The saturation field of the Hubbard model on a chain with four-rings and five sites per cell

Spin-½ electrons move on an infinite one-dimensional lattice with sites A, B, C, D and E in each cell. Each cell's bonds, with the far end's cell offset in brackets, are of three types:
  α: A–E
  β: B–C, C–D, B–C(1), C–D(1)
  γ: B–E, E–D(1)
Coordination numbers are 1 for A, 3 for B, D and E, and 4 for C.

  H = −Σ_bonds t T_ij + Σ_sites (U/2) q_i²,

with T_ij = Σ_σ (c†_iσ c_jσ + h.c.) and q_i = n_i − 1. Here t = 1 and U = 1. There is n = 1 electron per site. A field adds −ω times the total Sᶻ. What is the least ω = ω_c at which the state with all spins up is a ground state?

Bounds are rounded outwards (lower ones down, upper ones up), and Lanczos's values of Δ up. Percentages come from the printed bounds.

A lower bound on ω_c. The polarized state cannot hop, and is an eigenstate of H with energy 0 per site. If one flipped spin changes H by Δ, a dilute gas of them wins for ω < −Δ. Apply −2 S⁻_B + 3 S⁻_C − 2 S⁻_D + S⁻_E, summed over the cells R with phase exp(ikR) at k = 0. Lanczos's recursion from this state has the diagonal elements 0, 1, 18180/18203, ≈1.0036, ≈0.98771 and squared couplings 119/9, 18203/1071, ≈6.4635, ≈14.303. Numbers marked ≈ are rounded from exact fractions, which the later steps use. Two vectors give Δ = 0.5 − √(0.25 + 119/9) ≤ −3.1704, and further ones −4.7453, −5.0416 and −5.2317.
A larger basis has every configuration, up to translation, that H reaches in a few steps from a flip within one site. With 157 of them, the lowest Δ is about −5.380 at k = 0, −5.340 at π/6, −5.220 at π/3, −5.026 at π/2, −4.767 at 2π/3, −4.458 at 5π/6 and −4.172 at π. At k = 0 the proved bounds are:
steps | configurations | ω_c is at least
1 | 19 | 3.1745
2 | 39 | 4.7544
3 | 59 | 5.0833
4 | 83 | 5.2440
6 | 133 | 5.3572
9 | 207 | 5.4047
12 | 283 | 5.4192
The flip can also fall apart. A hole at k = 0 changes H by at most −2.6964, and a distant down electron at k = 0 by at most −2.6964, so ω_c ≥ 5.3928, which is no better.

An upper bound. Spread the terms of one cell of H − ωSᶻ over equivalent places in a cluster operator h, or in several (I, II, …). The whole is then a positive sum of symmetric copies of these, so if all spins up is lowest in each, it is an exact ground state. The table has the least ω for which this was proved, with each type of term's total shared equally and with the shares optimized. In equal sharing, each of several clusters counts once for every symmetric copy that it has per cell. The equivalent sites are B ~ D. Sites are named by position, so B1 is site B of cell 1.
row | sites | bonds | equal weights | optimized | excess over 5.4192 | seconds
(a) | A0 E0; B0 E0; B0 C0 | 1α; 1γ; 1β | 6.447 | 5.865 | 8.2% | 0.1
(b) | A0 B0 E0; B0 C0 D1 | 1α 1γ; 2β | 6.303 | 5.749 | 6.1% | 0.1
(c) | A0 B0 E0; B0 C0 E0 | 1α 1γ; 1β 1γ | 6.924 | 5.799 | 7.0% | 0.2
(d) | A0 B0 C0 E0 | 1α 1β 1γ | 5.795 | 5.795 | 6.9% | <0.1
(e) | A0 B0 C0 E0 D1 | 1α 2β 2γ | 5.702 | 5.702 | 5.2% | 0.1
(f) | A0 B0 C0 E0 C1 D1 | 1α 4β 2γ | 5.620 | 5.620 | 3.7% | 0.4
(g) | A0 B0 C0 D0 E0 C1 D1 | 1α 5β 2γ | 6.061 | 5.588 | 3.1% | 2

Row (a), with sites numbered from 1 as listed, has bonds α 12 in I, γ 12 in II and β 12 in III. At ω = 5.87, take
  h on I = −T_12 + 0.5 q_1² − 0.004 q_2² − 5.87 Sᶻ_1 − 0.593 Sᶻ_2.
  h on II = −2 T_12 − 0.107 q_1² + 0.504 q_2² − 2.764 Sᶻ_1 − 5.277 Sᶻ_2.
  h on III = −4 T_12 + 1.107 q_1² + 0.5 q_2² − 8.976 Sᶻ_1 − 5.87 Sᶻ_2.
All spins up has −3.2315, −4.0205 and −7.423. With Sᶻ lower by ½, 1, 3/2, … the lowest levels exceed that by about 0.001, 0.002, 3.63, 6.46 on I; 0.002, 0.003, 4.20, 8.04 on II; 0.37, 0.006, 7.91, 14.85 on III. So ω_c ≤ 5.87. The table's 5.865 has a separate certificate, not shown, with less rounded coefficients.

Row (b) has bonds α 13, γ 23 in I and β 12 23 in II. At ω = 5.75, take
  h on I = −T_13 − 2 T_23 + 0.5 q_1² − 0.116 q_2² + 0.5 q_3² − 5.75 Sᶻ_1 − 2.833 Sᶻ_2 − 5.75 Sᶻ_3.
  h on II = −4(T_12 + T_23)/2 + 1.116(q_1² + q_3²)/2 + 0.5 q_2² − 8.667(Sᶻ_1 + Sᶻ_3)/2 − 5.75 Sᶻ_2.
All spins up has −7.1665 and −7.2085. The levels exceed that by about 0.0009, 0.002, 2.96, 5.32, 10.01, 14.33 on I; 0.20, 0.001, 2.42, 4.27, 9.57, 14.42 on II. So ω_c ≤ 5.75. The table's 5.749 has a separate certificate.

Row (e) has bonds α 14, β 23 35, γ 24 45. At ω = 5.71, take
  h = −T_14 − 4(T_23 + T_35)/2 − 2(T_24 + T_45)/2 + 0.5 q_1² + (q_2² + q_5²)/2 + 0.5 q_3² + 0.5 q_4² − 5.71 Sᶻ_1 − 11.42(Sᶻ_2 + Sᶻ_5)/2 − 5.71 Sᶻ_3 − 5.71 Sᶻ_4.
All spins up has −14.275. The levels exceed that by about 0.16, 0.008, 2.38, 4.30, 7.41, 10.01, 13.80, 17.14, 23.00, 28.55. So ω_c ≤ 5.71. The table's 5.702 has a separate certificate.

Row (f) has bonds α 14, β 23 25 36 56, γ 24 46. At ω = 5.62, take
  h = −T_14 − 4(T_23 + T_25 + T_36 + T_56)/4 − 2(T_24 + T_46)/2 + 0.5 q_1² + (q_2² + q_6²)/2 + 0.5(q_3² + q_5²)/2 + 0.5 q_4² − 5.62 Sᶻ_1 − 11.24(Sᶻ_2 + Sᶻ_6)/2 − 5.62(Sᶻ_3 + Sᶻ_5)/2 − 5.62 Sᶻ_4.
All spins up has −14.05. The levels exceed that by about 0.08, 0.0004, 1.51, 2.77, 4.85, 6.55, 9.67, 12.28, 15.67, 18.70, 23.52, 28.10. So ω_c ≤ 5.62.

Row (g) is best, and equal weights reach only 5.62. Result: 5.4192 ≤ ω_c ≤ 5.588. So no larger complex can lie more than 0.1688 per flip below the best of the trial states. The upper bound comes from row (g), by a separate certificate that is not shown.